Casimir inequalities for a spin-1 Heisenberg strip with two sites, one triangle and one square per cell

Each cell n ∈ ℤ has spins aₙ and bₙ of length 1 (ħ = 1), and

H = Σₙ [2 aₙ·bₙ + aₙ·aₙ₊₁ + aₙ·aₙ₊₂ + bₙ·bₙ₊₂].

Bound the ground-state energy per cell, e, in exact rationals by adding angular momenta.

Bounds are rounded outwards (lower ones down, upper ones up), but a fraction's decimal after ≈ is rounded to the nearest. The gap and percentages come from the printed bounds.

Averaged over n, let x = ⟨aₙ·bₙ⟩, y = ⟨aₙ·aₙ₊₁⟩, z = ⟨aₙ·aₙ₊₂⟩ and u = ⟨bₙ·bₙ₊₂⟩, so that e = 2x + y + z + u. A block here is two groups of spins, with one coupling inside each and one between them. The pairs in a group of total length A add up to [A(A + 1) − Σs(s + 1)]/2, and groups of lengths A ≥ B have a scalar product in [−B(A + 1), AB]. A block's lowest level, averaged over its images under the lattice's symmetries, is a linear inequality on the means, and a linear program combines these.

Single bonds give x ≥ −2, y ≥ −2, z ≥ −2 and u ≥ −2, so e ≥ −4 − 2 − 2 − 2 = −10.

Blocks of three spins:
- b₃·(b₁ + a₃) ≥ −1×(2 + 1), so x + u ≥ −3 (the last optimum had −4).
- With a₁ + a₃ of length 0, 1 or 2, a₂·(a₁ + a₃) + 2 a₁·a₃ is at least 0 − 4 = −4, −2 − 2 = −4 or −3 + 2 = −1, so y + z ≥ −2 (was −4).
Then e = x + (x + u) + (y + z) ≥ −2 − 3 − 2 = −7. An optimal point is x = −2, y = −1, z = −1, u = −1.

Blocks of up to four spins:
- a₁·(b₁ + a₃) ≥ −1×(2 + 1), so x + z ≥ −3.
- With a₂ + a₃ of length 0, 1 or 2, 2 (a₁ + a₄)·(a₂ + a₃) + 3 a₂·a₃ is at least 0 − 6 = −6, −6 − 3 = −9 or −12 + 3 = −9, so 7y + 4z ≥ −9 (was −11).
Then e = (4/7)x + (3/7)(x + z) + (x + u) + (1/7)(7y + 4z) ≥ −8/7 − 9/7 − 3 − 9/7 = −47/7 ≈ −6.7143. An optimal point is x = −2, y = −5/7, z = −1, u = −1. Such blocks of five or six gain nothing in x, y, z and u alone.

Bring in the uncoupled p = ⟨aₙ·bₙ₊₁ + bₙ·aₙ₊₁⟩/2, which must cancel in the end:
- With a₁ + b₂ + a₃ of length 0, 1, 2 or 3, 2 a₂·(a₁ + b₂ + a₃) + a₁·b₂ + a₁·a₃ + b₂·a₃ is at least 0 − 3 = −3, −4 − 2 = −6, −6 + 0 = −6 or −8 + 3 = −5, so 2x + 4y + z + 2p ≥ −6.
- With b₁ + b₃ of length 0, 1 or 2, −a₂·(b₁ + b₃) + b₁·b₃ is at least 0 − 2 = −2, −1 − 1 = −2 or −2 + 1 = −1, so u − 2p ≥ −2.
Then e = (1/4)(2x + 4y + z + 2p) + (3/4)(x + z) + (3/4)(x + u) + (1/4)(u − 2p) ≥ −3/2 − 9/4 − 9/4 − 1/2 = −13/2 = −6.5. An optimal point is x = −2, y = −1/2, z = −1, u = −1, p = 1/2.

Bring in the uncoupled q = ⟨aₙ·bₙ₊₂ + bₙ·aₙ₊₂⟩/2, r = ⟨aₙ·aₙ₊₃⟩ and t = ⟨aₙ·aₙ₊₄⟩, which must cancel in the end:
- With a₁ + a₂ + b₃ + a₄ + a₅ of length 0, 1, 2, 3, 4 or 5, 4 a₃·(a₁ + a₂ + b₃ + a₄ + a₅) + a₁·a₂ + a₁·b₃ + a₁·a₄ + a₁·a₅ + a₂·b₃ + a₂·a₄ + a₂·a₅ + b₃·a₄ + b₃·a₅ + a₄·a₅ is at least −5, −12, −14, −15, −15 or −14, so 4x + 10y + 9z + 2p + 2q + 2r + t ≥ −15.
- With a₁ + b₁ of length 0, 1 or 2, a₂·(a₁ + b₁) + 2 a₁·b₁ is at least 0 − 4 = −4, −2 − 2 = −4 or −3 + 2 = −1, so 2x + y + p ≥ −4.
- With a₁ + b₃ + a₅ of length 0, 1, 2 or 3, 3 a₃·(a₁ + b₃ + a₅) + a₁·b₃ + a₁·a₅ + b₃·a₅ is at least 0 − 3 = −3, −6 − 2 = −8, −9 + 0 = −9 or −12 + 3 = −9, so 3x + 6z + 2q + t ≥ −9.
- With a₃ + b₃ of length 0, 1 or 2, b₁·(a₃ + b₃) + 2 a₃·b₃ is at least 0 − 4 = −4, −2 − 2 = −4 or −3 + 2 = −1, so 2x + u + q ≥ −4.
- With b₁ + a₃ of length 0, 1 or 2, 2 b₃·(b₁ + a₃) + b₁·a₃ is at least 0 − 2 = −2, −4 − 1 = −5 or −6 + 1 = −5, so 2x + 2u + q ≥ −5.
- With a₁ + a₂ + a₄ + a₅ of length 0, 1, 2, 3 or 4, −3 b₃·(a₁ + a₂ + a₄ + a₅) + a₁·a₂ + a₁·a₄ + a₁·a₅ + a₂·a₄ + a₂·a₅ + a₄·a₅ is at least −4, −6, −7, −7 or −6, so 2y + z − 6p − 6q + 2r + t ≥ −7.
- With a₁ + a₂ + b₃ of length 0, 1, 2 or 3, −3 a₅·(a₁ + a₂ + b₃) + a₁·a₂ + a₁·b₃ + a₂·b₃ is at least 0 − 3 = −3, −3 − 2 = −5, −6 + 0 = −6 or −9 + 3 = −6, so y + p − 2q − 3r − 3t ≥ −6.
- With a₁ + a₅ of length 0, 1 or 2, −2 b₃·(a₁ + a₅) + a₁·a₅ is at least 0 − 2 = −2, −2 − 1 = −3 or −4 + 1 = −3, so −4q + t ≥ −3.
Then e = (41/768)(4x + 10y + 9z + 2p + 2q + 2r + t) + (23/96)(2x + y + p) + (43/576)(3x + 6z + 2q + t) + (1/12)(2x + u + q) + (11/24)(2x + 2u + q) + (55/768)(2y + z − 6p − 6q + 2r + t) + (1/12)(y + p − 2q − 3r − 3t) + (29/576)(−4q + t) ≥ −205/256 − 23/24 − 43/64 − 1/3 − 55/24 − 385/768 − 1/2 − 29/192 = −149/24 ≈ −6.2083. An optimal point is x = −2, y = −5/24, z = −1, u = −1, p = 5/24, q = 1, r = 1/3, t = 1.

All two-group blocks of up to six among nine consecutive spins (ordered a₁, b₁, a₂, …), with 13 unknowns, give e ≥ −99/16 = −6.1875 from 11 inequalities, a separate certificate that is not printed. The uncoupled p, q, r and t were picked with hindsight, by trying subsets of the means in this program's certificate.

From above, take products of blocks in which two groups at full length are coupled to their least total spin. The projection theorem gives the moments, and a bond between blocks has their product. Periods of 1, 2, 3 and 4 cells were searched.
- Single spins, repeated every four cells: point a₁, b₂, b₃, a₄ up and b₁, a₂, a₃, b₄ down. Then x = −1, y = (−2×1 + 2×1)/4 = 0, z = −1 and u = −1, so e ≤ −4.
- Pairs: nothing lower was found.
- Up to four spins, repeated every four cells: couple a₁ + b₃ (spin 2) with b₁ + a₃ (spin 2) to a singlet, so that, for example, ⟨a₁·b₁⟩ = −3/2; likewise a₂ + b₄ with b₂ + a₄. Then x = −3/2, y = 0, z = (−2×3/2 + 2×0)/4 = −3/4 and u = (−2×3/2 + 2×0)/4 = −3/4, so e ≤ −9/2 = −4.5.

Numerically, locally translation-invariant density matrices on 7 spins certify e ≥ −6.008 (0.8 s for the best cluster tried), and a matrix-product state of bond dimension 32 certifies e ≤ −5.246 (4 s). The gap between the rational bounds −99/16 (from all two-group blocks) and −9/2 is 1.69, about 32% of |e| ≈ 5.246.

The matrix-product state has x = −1.6111, y = −0.1441, z = −0.9288, u = −0.9518, p = 0.1072, q = 0.7825, r = 0.1827 and t = 0.4742 (uncertified). Its excess over −149/24, which includes its own error, is the sum of each inequality's slack times its multiplier:

inequality | slack | multiplier | product
4x + 10y + 9z + 2p + 2q + 2r + t ≥ −15 | 1.3744 | 41/768 | 0.0734
2x + y + p ≥ −4 | 0.7409 | 23/96 | 0.1775
3x + 6z + 2q + t ≥ −9 | 0.6331 | 43/576 | 0.0473
2x + u + q ≥ −4 | 0.6085 | 1/12 | 0.0507
2x + 2u + q ≥ −5 | 0.6567 | 11/24 | 0.3010
2y + z − 6p − 6q + 2r + t ≥ −7 | 1.2844 | 55/768 | 0.0920
y + p − 2q − 3r − 3t ≥ −6 | 2.4274 | 1/12 | 0.2023
−4q + t ≥ −3 | 0.3442 | 29/576 | 0.0173

These products, from the rounded means, add up to 0.9615.

With coupling J on the y, z and u bonds, e = 2x + Jy + Jz + Ju. Keep to coupled pairs. Other blocks then matter too:
- a₃·(a₁ + b₃ + a₅) ≥ −1×(3 + 1), so x + 2z ≥ −4.
- b₃·(b₁ + a₃ + b₅) ≥ −1×(3 + 1), so x + 2u ≥ −4.
- a₃·(a₁ + a₅) ≥ −1×(2 + 1), so z ≥ −3/2.
- b₃·(b₁ + b₅) ≥ −1×(2 + 1), so u ≥ −3/2.

J | optimal x, y, z, u | e ≥
0 to 14/5 | −2, −5/7, −1, −1 | −4 − (19/7)J
14/5 to 8 | −1, −3/7, −3/2, −3/2 | −2 − (24/7)J